Temple and Schur bounds for V₄ as a square with coupled diagonals

Sites 1, 4 are V⁴⁺ (s = 1/2); sites 2, 3 are V³⁺ (s = 1). H = Σ J Sᵢ·Sⱼ over 6 bonds (model values, cm⁻¹):
J = 60 on 1–2, 3–4
J = 30 on 2–3
J = 20 on 1–3, 1–4, 2–4
Bound E(S), the lowest energy of total spin S, and find the ground state's spin.

Bounds are rounded outwards (lower ones down, upper ones up), and the squared elements w and the terms of Schur's sum are rounded up. Errors and differences come from the printed numbers.

With S(…) summing spins, H is H₀ = 60 S₁·S₂ + 60 S₃·S₄ + 20 S(1,2)·S(3,4) plus V = 10 S₂·S₃. If S(1,2) and S(3,4) have spins a and b, H₀ has Kambe's levels ε = 20 a(a+1) + 20 b(b+1) + 10 S(S+1) − 165. Also 10 S₂·S₃ ≥ −10×1×(1 + 1) = −20.

By Weyl, a sector's nth level is at least its nth ε − 20; ρ is this bound for n = 2. Its first Kambe state has ⟨H⟩ = η ≥ E, where each bond of V adds J × projection factors × the dot product of the groups it joins. V's squared elements w to other states follow from 6j symbols, and only nonzero ones are listed. Temple gives E ≥ η − Σw/(ρ − η) if η < ρ. The Schur complement gives E ≥ L if L < ρ and Σ w/(ε − 20 − L) ≤ η − L.

S = 1, 4 multiplets: (a, b) = (1/2, 1/2) at ε = −115, (1/2, 3/2) at −55, (3/2, 1/2) at −55, (3/2, 3/2) at 5.
  η = −115 + 10×(4/3)×(4/3)×(1/4) = −995/9, between −110.556 and −110.555, and ρ = −75.
  To (1/2, 3/2) at −55: w = 10²×32/81 < 39.51
  To (3/2, 1/2) at −55: w = 10²×32/81 < 39.51
  To (3/2, 3/2) at 5: w = 10²×10/81 < 12.35
  Temple: E ≥ −110.556 − 91.37/35.555 ≥ −113.13.
  Schur: L = −112.78 works, as 39.51/37.78 + 39.51/37.78 + 12.35/97.78 ≤ 1.046 + 1.046 + 0.127 = 2.219 ≤ 2.224.

S = 0, 2 multiplets: (a, b) = (1/2, 1/2) at ε = −135, (3/2, 3/2) at −15.
  η = −135 + 10×(4/3)×(4/3)×(−3/4) = −445/3, between −148.334 and −148.333, and ρ = −35.
  To (3/2, 3/2) at −15: w = 10²×2/9 < 22.23
  Temple: E ≥ −148.334 − 22.23/113.333 ≥ −148.54.
  Schur: L = −148.53 works, as 22.23/113.53 ≤ 0.196 ≤ 0.196.

Diagonalization certifies −112.3501 ≤ E(1) ≤ −112.3500. Errors from that upper end, relative to η − E ≈ −110.555 + 112.35 = 1.795, with Schur and Ritz keeping the lowest Kambe states exactly:
  Weyl: ≥ −135 (1262%)
  Temple: ≥ −113.13 (43%)
  1 state: ≥ −112.78 (24%), ≤ −110.555 (100%)
  3 states: ≥ −112.3534 (0.19%), ≤ −112.308 (2.3%)
Second-order perturbation theory, −110.555 − 39.51/60 − 39.51/60 − 12.35/120 ≈ −111.97, is too high by 21% of η − E.

For other spins Weyl gives E(2) ≥ −35 from (1/2, 3/2), E(3) ≥ 85 from (3/2, 3/2). So S = 0 is lowest, by between −112.3501 + 148.333 = 35.9829 and −112.35 + 148.53 = 36.18 cm⁻¹.